Boundary terms in a cluster bound for the Kondo–Hubbard model on the anisotropic triangular lattice at n = 1

Spin-½ electrons move on an infinite two-dimensional lattice. Each site i also has a localized spin ½, labelled i′. The bond vectors, in the lattice basis, are of two types:
  α (sides): (1,0), (0,1), with t = 1
  β (one diagonal): (1,1), with t = 0.3
Each site has six bonds.

  H = −Σ_bonds t T_ij + Σ_sites [U d_i + J_K S_i·S_i′],

with T_ij = Σ_σ (c†_iσ c_jσ + h.c.), n_i = n_i↑ + n_i↓, d_i = n_i↑ n_i↓ and S_i the spin at i. Here U = 2 and J_K = 6. There is n = 1 electron per site, and e is the ground-state energy per site.

Take the cluster 00 01 10 11, with sites numbered 1 to 4 in that order. Sites are named by position, so 10 is the site at (1,0). Which equalities between the means of equivalent operators raise its lower bound on e most, starting from equal weights?

Bounds are rounded outwards (lower ones down, upper ones up). Gaps and percentages come from the printed numbers.

Averaging a ground state over the lattice's symmetries keeps its energy and gives equivalent terms equal means. So if a cluster operator h has the same total coefficient, for each type of term, as one cell of H − μ Σ n_i, then e − μ = ⟨h⟩, which is at least the lowest level λ of h over all sectors of particle number and Sᶻ. Each bound has its own best μ, and a cluster's means refer to a mixture of the lowest states of h with the right density. The cluster has the bonds α 12 13 24 34, β 14. Equal weights give
  h = −0.5(T_12 + T_13 + T_24 + T_34) − 0.3 T_14 + 1.5(S_1·S_1′ + S_2·S_2′ + S_3·S_3′ + S_4·S_4′) + 0.5(d_1 + d_2 + d_3 + d_4) − μ[0.25(n_1 + n_2 + n_3 + n_4)],
and e ≥ −4.9084 at μ ≈ 0.00. The largest sector has 346 states.

Upper bounds come from trial states. Uncorrelated sites, filled at random so as to minimize just the on-site terms, have energy −4.5. A Fermi sea among frozen local spins (hardly any net spin) gives e ≤ −2.1502. Separate strips holding 11/15 of the bonds, in matrix-product states of bond dimension 120, give e ≤ −4.6515. A gap is the distance from a lower bound to −4.6515, relative to the energy −4.5 + 4.6515 = 0.1515 gained over the uncorrelated sites.

If operators F and G are equivalent in the lattice, a multiple of F − G may be added to h, and the best one forces ⟨F⟩ = ⟨G⟩. Below, operators are averaged over the permutations generated by (2 3) and (1 4). We write S_ij = ½ c†_i σ c_j + h.c. (σ being the Pauli matrices). For the five types of operator whose means disagree most, among simple ones on up to three orbitals, imposing just the most violated relation gives
  n_2 S_1·S_1′ − n_1 S_2·S_2′, with mean 0.009: e ≥ −4.9057;
  S_1·S_1′ − S_2·S_2′, with mean 0.009: e ≥ −4.8974;
  d_1 − d_2, with mean 0.006: e ≥ −4.9077;
  n_2 d_1 − n_1 d_2, with mean 0.005: e ≥ −4.9062;
  d_2 S_1·S_1′ − d_1 S_2·S_2′, with mean 0.004: e ≥ −4.9059.
Each step below makes such trials and keeps the best, reoptimizing all coefficients. An arrow is a translation, and ~ another symmetry.
step | F | G | their sites | ⟨F⟩, ⟨G⟩ before | both after | lower bound | its rise as a share of the starting gap
1 | S_1·S_1′ | S_2·S_2′ | 00 → 01 | −0.687, −0.696 | −0.691 | −4.8974 | 4.3%
2 | d_1 | d_2 | 00 → 01 | 0.036, 0.032 | 0.034 | −4.8970 | 0.2%
3 | S_2′·S_12 | S_1′·S_12 | 01 00 ~ 00 01 | 0.009, 0.006 | 0.007 | −4.8966 | 0.2%

Step 3 brings in operators that h did not contain. Rounded to three decimals, the final certificate, at μ = 0, adds to h
  2.453(S_1·S_1′ − S_2·S_2′) + 1.026(d_1 − d_2) + 0.248(S_2′·S_12 − S_1′·S_12).
With 0, 1, 2, … electrons the lowest levels are about 0.00, −2.51, −4.49, −4.70, −4.897, −4.71, −4.49, −1.31, 2.00. The proved minimum gives e ≥ −4.8966.

Optimizing the weights of H's terms imposes 3 relations and gives −4.8966. Whole families (on any orbitals, primed or not), with X_ij = Σ_σ (c†_iσ c_jσ + h.c.) n_i,−σ, add to that:
family | more relations | lower bound | share of that gap closed
+ d_k S_i·S_j | 3 | −4.8937 | 1.2%
+ n_k S_i·S_j | 3 | −4.8946 | 0.8%
+ S_i·S_j | 1 | −4.8947 | 0.8%
+ the families on up to two orbitals together | 3 | −4.8946 | 0.8%
+ the families on up to three orbitals together | 10 | −4.8927 | 1.6%
The single families' largest mismatches at the optimized weights are d_1 S_1′·S_2 0.0005 against d_2 S_1·S_2′ −0.001; n_1 S_1′·S_2 0.040 against n_2 S_1·S_2′ 0.038; S_1′·S_2 0.041 against S_1·S_2′ 0.039.
The families n_i d_j, X_ij and S_k·S_ij, with three relations in all, gain next to nothing alone and have no row. The last row took 0.7 s from a warm start, and the three chosen relations reach 75% of its gain over their starting point.

The gap 0.2412 of the best bound splits among the terms of H by the difference of their uncertified means:
term | coefficient per site | mean in the bound | in the best trial state | part of the gap
S_i·S_i′ | 6 | −0.6931 | −0.7289 | −0.2148
d_i | 2 | 0.0339 | 0.0135 | −0.0408
T_ij on α bonds | −2 | 0.3848 | 0.1477 | 0.4742
T_ij on β bonds | −0.3 | 0.1071 | 0.0322 | 0.0225
These approximate parts add up to 0.2411.

Result: −4.8927 ≤ e ≤ −4.6515, a gap of 159%. The lower bound comes from adding the families on up to three orbitals together, by a separate certificate that is not shown.